Weighted cluster bounds for the Hubbard model on the diamond chain with flux π at n = 2/9

Spin-½ electrons move on an infinite one-dimensional lattice with sites A, B and C in each cell. Each cell's bonds, with the far end's cell offset in brackets, are A–B, A–C, B–A(1), with t = 1; C–A(1), with t = −1. Coordination numbers are 4 for A, and 2 for B and C.

  H = −Σ_bonds t T_ij + Σ_sites U d_i,

with T_ij = Σ_σ (c†_iσ c_jσ + h.c.), n_i = n_i↑ + n_i↓ and d_i = n_i↑ n_i↓. Here U = 10. There are n = 2/9 electrons per site, or 2/3 per cell, and e is the ground-state energy per site. How well do clusters of 2 to 7 sites, and stars, bound e from below?

Bounds are rounded outwards (lower ones down, upper ones up), and levels are rounded down unless marked “about”; a tiny safety margin can shift even round values. Unless stated otherwise, gaps and percentages come from the printed numbers.

Single bonds. Sharing each site's terms equally among its bonds writes H − μ Σ n_i, with μ = −2.8, as a sum of two-site operators h.
  4 per cell (1 = A, 2 = B): h = −T_12 + 2.5 d_1 + 5 d_2 + 0.7 n_1 + 1.4 n_2. Its covalent and two ionic singlets form [[2.1, −√2, −√2], [−√2, 3.9, 0], [−√2, 0, 7.8]]. With N = 0 to 4 electrons the lowest levels are 0, 1.05 − 0.05√449 ≥ −0.0095, 1.0901, 6.9 − 0.2√89 ≥ 5.0132 and 11.7.
A cell has ⟨Σ n_i⟩ = 2/3, so e ≥ [4 × (−0.0095) − 2.8 × 2/3]/3 ≥ −0.6349.

Stars. Give each site its own terms, with μ = −1.5, and half of each of its bonds. Its neighbours then enter through a single orbital 2, with hopping ½√(Σt²).
  A: Σt² = 4 × 1², so h = −T_12 + 10 d_1 + 1.5 n_1, with lowest levels 0, −0.5, −0.8904, 7.25 − 0.25√545 ≥ 1.4136 and 13 for N = 0 to 4.
  B and C: Σt² = 2 × 1², so h = −√0.5 T_12 + 10 d_1 + 1.5 n_1, with lowest levels 0, 0.75 − 0.25√17 ≥ −0.2808, −0.5152, 7.25 − 0.25√537 ≥ 1.4566 and 13 for N = 0 to 4.
So e ≥ [−0.8904 + 2 × (−0.5152) − 1.5 × 2/3]/3 = −0.9736.

Upper bounds come from trial states. Uncorrelated sites, filled at random so as to minimize just the on-site terms, have energy 0. A Hartree–Fock state (local spins up to 0.17, a net spin of 0.11 per site) gives e ≤ −0.444444. A matrix-product state of bond dimension 6 gives e ≤ −0.444444, with Sᶻ = 1/3 per cell. A gap is the distance from a lower bound to −0.444444, relative to the energy 0.444444 gained over the uncorrelated sites.

Anderson's clusters. Averaging a ground state over the lattice's symmetries keeps its energy and gives equivalent terms equal means. The equivalent sites are B ~ C. Symmetries may change signs of c, so within a type a hopping on a bond of opposite t counts with a minus sign. So if a cluster operator h has the same total coefficient, for each type of term, as one cell of H − μ Σ n_i, then 3e − (2/3)μ = ⟨h⟩, which is at least the lowest level λ of h over all sectors of particle number and Sᶻ. Each bound has its own best μ, and a cluster's means refer to a mixture of the lowest states of h with the right density. The table gives the lower bound on e when each total is shared equally, and when the shares are optimized. Sites are named by position, so B1 is site B of cell 1.
row | sites | shape | bonds | largest sector | equal weights | optimized | gap | seconds
(a) | A0 B0 C0 | path | 2 | 9 | −0.628540 | −0.628540 | 41% | <0.1
(b) | A0 B0 A1 | path | 2 | 9 | −0.628540 | −0.628540 | 41% | <0.1
(c) | A0 B0 C0 A1 | 4-ring | 4 | 36 | −0.444445 | −0.444445 | 0.00023% | <0.1
(d) | A0 B0 C0 A1 B1 | 4-ring, one dangling site | 5 | 100 | −0.519510 | −0.444445 | 0.00023% | <0.1
(e) | A0 B0 C0 A1 B1 C1 | 4-ring, two dangling sites | 6 | 400 | −0.549202 | −0.444445 | 0.00023% | 0.1
(f) | A0 B0 C0 A1 B1 C1 A2 | two 4-rings | 8 | 1225 | −0.481126 | −0.444445 | 0.00023% | 0.7
With equal weights (d), (e) and (f) each lose to some smaller cluster.

Number the sites as listed, from 1. Row (d) has bonds 12 13 24 34 45. In its certificate, at μ = −2, h is the sum over rows of the coefficient times the average of the operators.
operators | equal share | mean at equal shares (uncertified) | optimized coefficient, rounded
T_ij, total −4:
  T_12 | 1/5 | 0.11 | −1
  T_13 | 1/5 | 0.11 | −1
  T_24 | 1/5 | 0.57 | −1
  −T_34 | 1/5 | 0.57 | −1
  T_45 | 1/5 | 0.57 | 0
d_i on A, total 10:
  d_1 | 1/2 | 0.00 | 5
  d_4 | 1/2 | 0.00 | 5
d_i on B and C, total 20:
  d_2 | 1/3 | 0.00 | 6.67
  d_3 | 1/3 | 0.00 | 6.67
  d_5 | 1/3 | 0.00 | 6.66
n_i on A, total 2:
  n_1 | 1/2 | 0.09 | 1
  n_4 | 1/2 | 0.56 | 1
n_i on B and C, total 4:
  n_2 | 1/3 | 0.18 | 2
  n_3 | 1/3 | 0.18 | 2
  n_5 | 1/3 | 0.15 | 0
With 0, 1, 2, … electrons the lowest levels are about 0.000, 0.000, 0.000, 0.000, 1.61, 3.83, 10.05, 16.71, 23.44, 32.72, 42.00. The proved minimum gives e ≥ [−0.000001 − 2 × 2/3]/3 ≥ −0.444445. Equal weights let ⟨n_4⟩ exceed ⟨n_1⟩ by 0.47, and the optimum brings both to about 0.33.

Reweighting (d) gains 0.075065, or 99.999% of its gap at equal weights. By the unrounded bounds of separate runs, reweighting only n_i gives 51% of that gain, only T_ij gives 40% and only d_i gives under 1%. Reweighting all but n_i gives 40%, all but T_ij gives 51% and all but d_i gives over 99%.

Result: −0.444445 ≤ e ≤ −0.444444, so the bounds meet to within a few units of the last digit. The lower bound comes from row (d), as worked above.